N-representability conditions beyond T1 and T2: 6 electrons in 6 orbitals of FeN₂ with its Fe–N3 bond stretched to 2.00 Å

FeN₂, linear at the metal, with its Fe–N3 bond stretched from 1.56 to 2.00 Å. It lies along z. Bond lengths in Å: Fe–N2 1.56. We keep 6 electrons in 6 localized ROHF/def2-SVP orbitals of the triplet, and freeze the other 34. Filled in the mean field: 1 = π(Fe–N3), 2 = π′(Fe–N3). Half filled: 3 = dx²−y²(Fe), 4 = pz(N3). Empty: 5 = π*(N2–Fe–N3), 6 = π*′(N2–Fe–N3).

H = Σ h_pq E_pq + ½ Σ (pq|rs)(E_pq E_rs − δ_qr E_ps), where E_pq = a_p†a_q + b_p†b_q, and a and b annihilate up and down electrons. Our bounds are for this finite model, defined by these rounded integrals, with h_pq = h_qp, (pq|rs) = (qp|rs) = (rs|pq) and all others zero. All energies are in millihartree.
h11 = −2529, h22 = −2529, h33 = −2520, h44 = −2616, h55 = −2366, h66 = −2366, h15 = 45, h26 = 45
(11|11) = 477, (11|22) = 441, (11|33) = 386, (11|44) = 479, (11|55) = 415, (11|66) = 392, (22|22) = 477, (22|33) = 386, (22|44) = 479, (22|55) = 392, (22|66) = 415, (33|33) = 941, (33|44) = 275, (33|55) = 639, (33|66) = 639, (44|44) = 628, (44|55) = 350, (44|66) = 350, (55|55) = 566, (55|66) = 530, (66|66) = 566
(12|12) = 18, (13|13) = 8, (14|14) = 26, (15|15) = 157, (16|16) = 10, (23|23) = 8, (24|24) = 26, (25|25) = 10, (26|26) = 157, (34|34) = 1, (35|35) = 23, (36|36) = 23, (45|45) = 10, (46|46) = 10, (56|56) = 18
(11|15) = −57, (11|16) = 1, (11|26) = −45, (11|34) = −1, (22|15) = −45, (22|25) = −1, (22|26) = −57, (22|34) = 1, (33|15) = 220, (33|16) = −2, (33|25) = 2, (33|26) = 220, (44|15) = −123, (44|16) = 1, (44|25) = −1, (44|26) = −123, (55|15) = 113, (55|16) = −1, (55|25) = 1, (55|26) = 104, (55|34) = −1, (66|15) = 104, (66|16) = −1, (66|25) = 1, (66|26) = 113, (66|34) = 1
(12|16) = −6, (12|25) = −6, (12|56) = 11, (13|14) = −2, (13|35) = 13, (14|35) = −1, (14|45) = −12, (15|16) = −1, (15|25) = 1, (15|26) = 137, (15|34) = −1, (16|25) = 10, (16|26) = −1, (16|56) = 4, (23|24) = 2, (23|36) = 13, (24|36) = 1, (24|46) = −12, (25|26) = 1, (25|56) = 4, (26|34) = 1

We want a narrow window on the energy E of the lowest triplet. What should we reach for if even the three-index conditions T1 and T2 aren't enough? The variational 2-RDM (two-electron reduced density matrix) lower bound, or bootstrap, is a semidefinite program. Its unknowns are the one- and two-body moments (expectation values), and it minimizes ⟨H⟩ under conditions that the true state meets. The moments that it finds, the minimizer, need not be those of any state. They can be taken real, and averaged over spin rotations and the changes of orbitals' signs that leave H unchanged. For an open shell, averaging over rotations makes the program smaller but the bound weaker. We start with the sum rules ⟨N⟩ = 6, ⟨E_pq N⟩ = 6⟨E_pq⟩ and ⟨S²⟩ = 2, and with ⟨O†O⟩ ≥ 0 for every O that removes two electrons (the P condition), adds two (Q) or moves one (G). Once we have added the three-index conditions, we set a target for the gap. At each step we try several further conditions, and keep the cheapest that meets the target, or else the cheapest that gains at least half as much as the best.

For orbital 1, say, n1 = E11, m1 = 2 − n1, q1 = n1 − 1, S1 is its spin, and s1 and d1 project on single and double occupation. A configuration lists the number of electrons in each orbital. The upper bound comes from a trial state, here the lowest triplet eigenvector, at −9075.409. Its main configurations, with their weights rounded down, are 221100 65.3%, 121110 8.3%, 211101 8.3%, 111111 8.3%, 021120 3.7%, 201102 3.7%. Numbers are computed in floating point unless they are called proved. Proved bounds are rounded outwards. Unproved energies and gains can be off by 1 in their last digit, as we round them so that they add up. Working uses the printed numbers, an expectation value given without working uses the unrounded moments, and a 0 may be a small number rounded.

P, Q and G give −9107.383, which leaves a gap of 31.974. We show a few of the moments, rounded, in units of 10⁻³. We mostly pick ones that differ a lot from the trial state's, or that a test below depends on.
moment | meaning | trial state | minimizer
m2q3 | holes in π′(Fe–N3) times excess electrons in dx²−y²(Fe) | 0 | −49
q3n5 | excess electrons in dx²−y²(Fe) times electrons in π*(N2–Fe–N3) | 0 | −48
q3n6 | excess electrons in dx²−y²(Fe) times electrons in π*′(N2–Fe–N3) | 0 | −48
S3·S4 | spin correlation of dx²−y²(Fe) and pz(N3) | 82 | 24
S4·S5 | spin correlation of pz(N3) and π*(N2–Fe–N3) | −13 | 29
E32² | a pair from π′(Fe–N3) to dx²−y²(Fe) | 0 | −8
E51E62 | electrons from π(Fe–N3) to π*(N2–Fe–N3) and from π′(Fe–N3) to π*′(N2–Fe–N3) | −376 | −539
Against the trial state, the minimizer changes the terms of H that move no electrons by +13.80. Among the others, it saves most on moving two electrons from π(Fe–N3) and π′(Fe–N3) to π*(N2–Fe–N3) and π*′(N2–Fe–N3) (−44.53), then a pair from π(Fe–N3) to π*(N2–Fe–N3) (−29.90), then a pair from π′(Fe–N3) to π*′(N2–Fe–N3) (−29.90).

Erdahl's T1 condition is ⟨O†O + OO†⟩ ≥ 0 for any sum O of products of three annihilators. The three-body terms cancel. T2 is like T1, but for products of a creator followed by two annihilators. The negative eigenvalues of the whole T1 matrix, over spin orbitals, add up to −829 in those units, with most weight on products of the orbitals 145 (12%), 246 (12%), 135 (10%) and 236 (10%). Those of T2 add up to −2698, led by 4†15 (4%), 4†26 (4%), 5†15 (4%) and 6†26 (4%).

To find the numbered tests, we scan thousands of simple inequalities at the minimizer, and pick a few that it breaks, favouring short ones with a large estimated gain. For contrast, we sometimes add one that it meets.

(1) An orbital that is empty or doubly occupied acts as a spin ½ (Anderson's pseudospin), which adding a pair flips. W = ¼[(n2 − 1)(n3 − 1) − (E23² + E32²)] is a product of the pseudospins of π′(Fe–N3) and dx²−y²(Fe). It is ¼ or −¾ if neither is singly occupied, and otherwise 0. So W ≤ ¼(1 − s3).
⟨¼(1 − s3) − W⟩ = ⟨¼ − ¼ q3 − ¼ s3 + ¼ m2q3 + ½ E32²⟩ = 250 − ¼(−8) − ¼(990) + ¼(−49) + ½(−8) = −11.75, which is impossible. The trial state gives 0.

(2) An odd number of electrons in π*(N2–Fe–N3) and π*′(N2–Fe–N3) leaves a net spin. With Y = 2 q3 + n5 + n6 − 1 and T = S5 + S6, Y + 2Tz is odd, so its square is at least 1, and averaging over rotations gives 3Y² + 4T² ≥ 3.
⟨Y²⟩ = ⟨5 − 4 q3 − n5 − n6 − 4 s3 + 2 d5 + 2 d6 + 4 q3n5 + 4 q3n6 + 2 n5n6⟩ = 5000 − 4(−8) − 319 − 319 − 4(990) + 2(95) + 2(95) + 4(−48) + 4(−48) + 2(142) = 714
⟨T²⟩ = ⟨¾ s5 + ¾ s6 + 2 S5·S6⟩ = ¾(129) + ¾(129) + 2(−42) = 109.5
⟨3Y² + 4T² − 3⟩ = 3(714) + 4(109.5) − 3000 = −420, which is impossible. The trial state gives 660.

T2′ extends T2 by letting each of its two squares add its own single annihilators, on any of the same orbitals, to O.
Adding all of T1, which costs 2695, leaves 26.457. Adding all of T2′ as well, which costs 30201, leaves 16.016.

Step 1. Together they give −9091.425, which leaves a gap of 16.016. We set a target of 0.5.
moment | meaning | trial state | minimizer
q4 | excess electrons in pz(N3) | 0 | 87
s4 | pz(N3) singly occupied | 1000 | 913
S3·S4 | spin correlation of dx²−y²(Fe) and pz(N3) | 82 | −121
E51 | an electron from π(Fe–N3) to π*(N2–Fe–N3) | −55 | −33
E62 | an electron from π′(Fe–N3) to π*′(N2–Fe–N3) | −55 | −33
Against the trial state, the minimizer changes the terms of H that move no electrons by +9.02. Among the others, it saves most on moving an electron from π(Fe–N3) to π*(N2–Fe–N3) (−5.96), then an electron from π′(Fe–N3) to π*′(N2–Fe–N3) (−5.96), then a pair from π(Fe–N3) to π*(N2–Fe–N3) (−5.87).

(3) While π′(Fe–N3) holds one electron, the other orbitals have spin ½ or 3/2, to make 1 in all. Then S2·S = ½(S² + S2² − (S − S2)²) is 1 or −½. So S2·S ≤ s2.
⟨S2·S⟩ = ⟨¾ s2 + S1·S2 + S2·S3 + S2·S4 + S2·S5 + S2·S6⟩ = ¾(262) + 6 + (−21) + 33 + 30 + (−24) = 220.5
⟨s2 − S2·S⟩ = 262 − 220.5 = 41.5, so it holds. The trial state gives 96.

We can ask that a few orbitals have a positive reduced density matrix, with only the electron numbers and spins that the other orbitals can complete. Its higher moments are new unknowns, shared with any other condition on those orbitals. Three-positivity is ⟨O†O⟩ ≥ 0 for every O with terms of degree one and three, with the three-body moments as new unknowns.
A condition's cost is its number of Lagrange multipliers: one for an equation or inequality, and r(r + 1)/2 for each spin block with r rows, which makes 2034 for P, Q and G. Its least eigenvalue is that of its matrix at the current minimizer, in the moments' units, with a row for each distinct product of operators. Its gain is the rise in the bound when we add it and solve again. A density matrix has a row for each allowed state. Higher moments are chosen to make the least eigenvalue as large as possible, even where kept conditions share them.
To search for good orbitals for a type and size of condition, we find its least eigenvalue on up to 20 sets, and try those where it is lowest. Other candidates may just take the orbitals of a numbered test.
condition | cost | least eigenvalue | gain
density matrix of {1,3,5} | 103 | −0.67 | 0.164
density matrix of {1,2,5,6} | 813 | −0.43 | 1.634
density matrix of {1,3,4,5} | 813 | −0.20 | 0.552
density matrix of {2,3,4,6} | 813 | −0.20 | 0.552
density matrices of all triples | 2060 | −0.67 | 0.847
three-positivity on {1,2,5,6} | 5732 | −4.3 | 0.889
three-positivity on {1,2,3,5,6} | 21330 | −4.9 | 7.903
three-positivity on {1,2,4,5,6} | 21330 | −5.4 | 8.771
We keep three-positivity on {1,2,4,5,6}, and the gap falls to 7.245.

Step 2. The unit is now 10⁻⁴.
moment | meaning | trial state | minimizer
q4 | excess electrons in pz(N3) | 0 | 694
s4 | pz(N3) singly occupied | 10000 | 9301
S3·S4 | spin correlation of dx²−y²(Fe) and pz(N3) | 816 | 273
E51 | an electron from π(Fe–N3) to π*(N2–Fe–N3) | −550 | −338
E62 | an electron from π′(Fe–N3) to π*′(N2–Fe–N3) | −550 | −338

The Brillouin conditions are ⟨[H, E_pq]⟩ = 0, which holds in any eigenstate.
condition | cost | least eigenvalue | gain
Brillouin conditions | 15 | – | 0.000
density matrix of {2,3,6} | 103 | −4.2 | 0.221
density matrix of {1,2,5,6} | 813 | −1.8 | 2.838
density matrix of {1,3,4,5} | 813 | −1.9 | 1.124
density matrix of {2,3,4,6} | 813 | −1.9 | 1.124
three-positivity on {1,3,4,5} | 5732 | −18 | 0.151
three-positivity on {1,2,3,4,5} | 21330 | −18 | 0.183
three-positivity on {1,2,3,5,6} | 21330 | −28 | 0.809
The last addition has raised the gain of the density matrix of {1,2,5,6} from 1.634 to 2.838. We keep the density matrix of {1,2,5,6}, and the gap falls to 4.407.

Step 3.
moment | meaning | trial state | minimizer
q4 | excess electrons in pz(N3) | 0 | 416
s3 | dx²−y²(Fe) singly occupied | 10000 | 9603
s4 | pz(N3) singly occupied | 10000 | 9447
E51 | an electron from π(Fe–N3) to π*(N2–Fe–N3) | −550 | −380
E62 | an electron from π′(Fe–N3) to π*′(N2–Fe–N3) | −550 | −380

condition | cost | least eigenvalue | gain
density matrix of {2,3,6} | 103 | −3.1 | 0.138
density matrix of {1,2,3,6} | 813 | −0.96 | 0.276
density matrix of {1,3,4,5} | 813 | −1.4 | 0.738
density matrix of {2,3,4,6} | 813 | −1.4 | 0.738
three-positivity on {2,3,4,6} | 5732 | −12 | 0.073
three-positivity on {1,2,3,4,5} | 21330 | −12 | 0.101
three-positivity on {1,2,3,5,6} | 21330 | −19 | 0.392
We keep the density matrix of {1,3,4,5}, and the gap falls to 3.669.

Step 4.
moment | meaning | trial state | minimizer
q4 | excess electrons in pz(N3) | 0 | 280
s3 | dx²−y²(Fe) singly occupied | 10000 | 9731
s4 | pz(N3) singly occupied | 10000 | 9580
E51 | an electron from π(Fe–N3) to π*(N2–Fe–N3) | −550 | −415
E62 | an electron from π′(Fe–N3) to π*′(N2–Fe–N3) | −550 | −458
Against the trial state, the minimizer changes the terms of H that move no electrons by +10.58. Among the others, it saves most on moving an electron from π′(Fe–N3) to π*′(N2–Fe–N3) (−5.60), then an electron from π(Fe–N3) to π*(N2–Fe–N3) (−3.44), then two electrons from π(Fe–N3) and π′(Fe–N3) to π*(N2–Fe–N3) and π*′(N2–Fe–N3) (−2.53).

condition | cost | least eigenvalue | gain
density matrix of {2,3,6} | 103 | −1.3 | 0.102
density matrix of {1,2,3,6} | 813 | −0.44 | 0.275
density matrix of {2,3,4,6} | 813 | −1.1 | 0.566
density matrix of {2,3,5,6} | 813 | −0.44 | 0.294
three-positivity on {2,3,4,6} | 5732 | −4.7 | 0.069
three-positivity on {1,2,3,4,6} | 21330 | −5.1 | 0.173
three-positivity on {2,3,4,5,6} | 21330 | −5.2 | 0.158
We keep the density matrix of {2,3,4,6}, and the gap falls to 3.103.

We stop here, at our limit of four steps.

These four additions cost 23769, and fall short of the target. Leaving out each addition in turn would lose 8.647, 2.172, 0.566 and 0.566. With our additions but without T2′, the gap would be 3.469. For the member of the multiplet with Sz = S, which S₊ annihilates, instead of the average over rotations, P, Q, G, T1 and T2′ alone would leave 10.687.

For the conditions that we kept, the Lagrange multipliers write H as a constant plus terms with nonnegative expectation values (a sum-of-squares certificate, too long to print). Rounding them and the trial state, checking in exact arithmetic and rounding the result outwards proves −9078.513 ≤ E ≤ −9075.409.
Evaluating the certificate in the trial state shows where the remaining gap is, rounded so as to add up: 0.007 in P, 0.370 in all of T2′, 2.130 in three-positivity on {1,2,4,5,6}, 0.186 in the density matrix of {1,2,5,6}, 0.205 in the density matrix of {1,3,4,5} and 0.205 in the density matrix of {2,3,4,6}. The other conditions have under 0.001 each.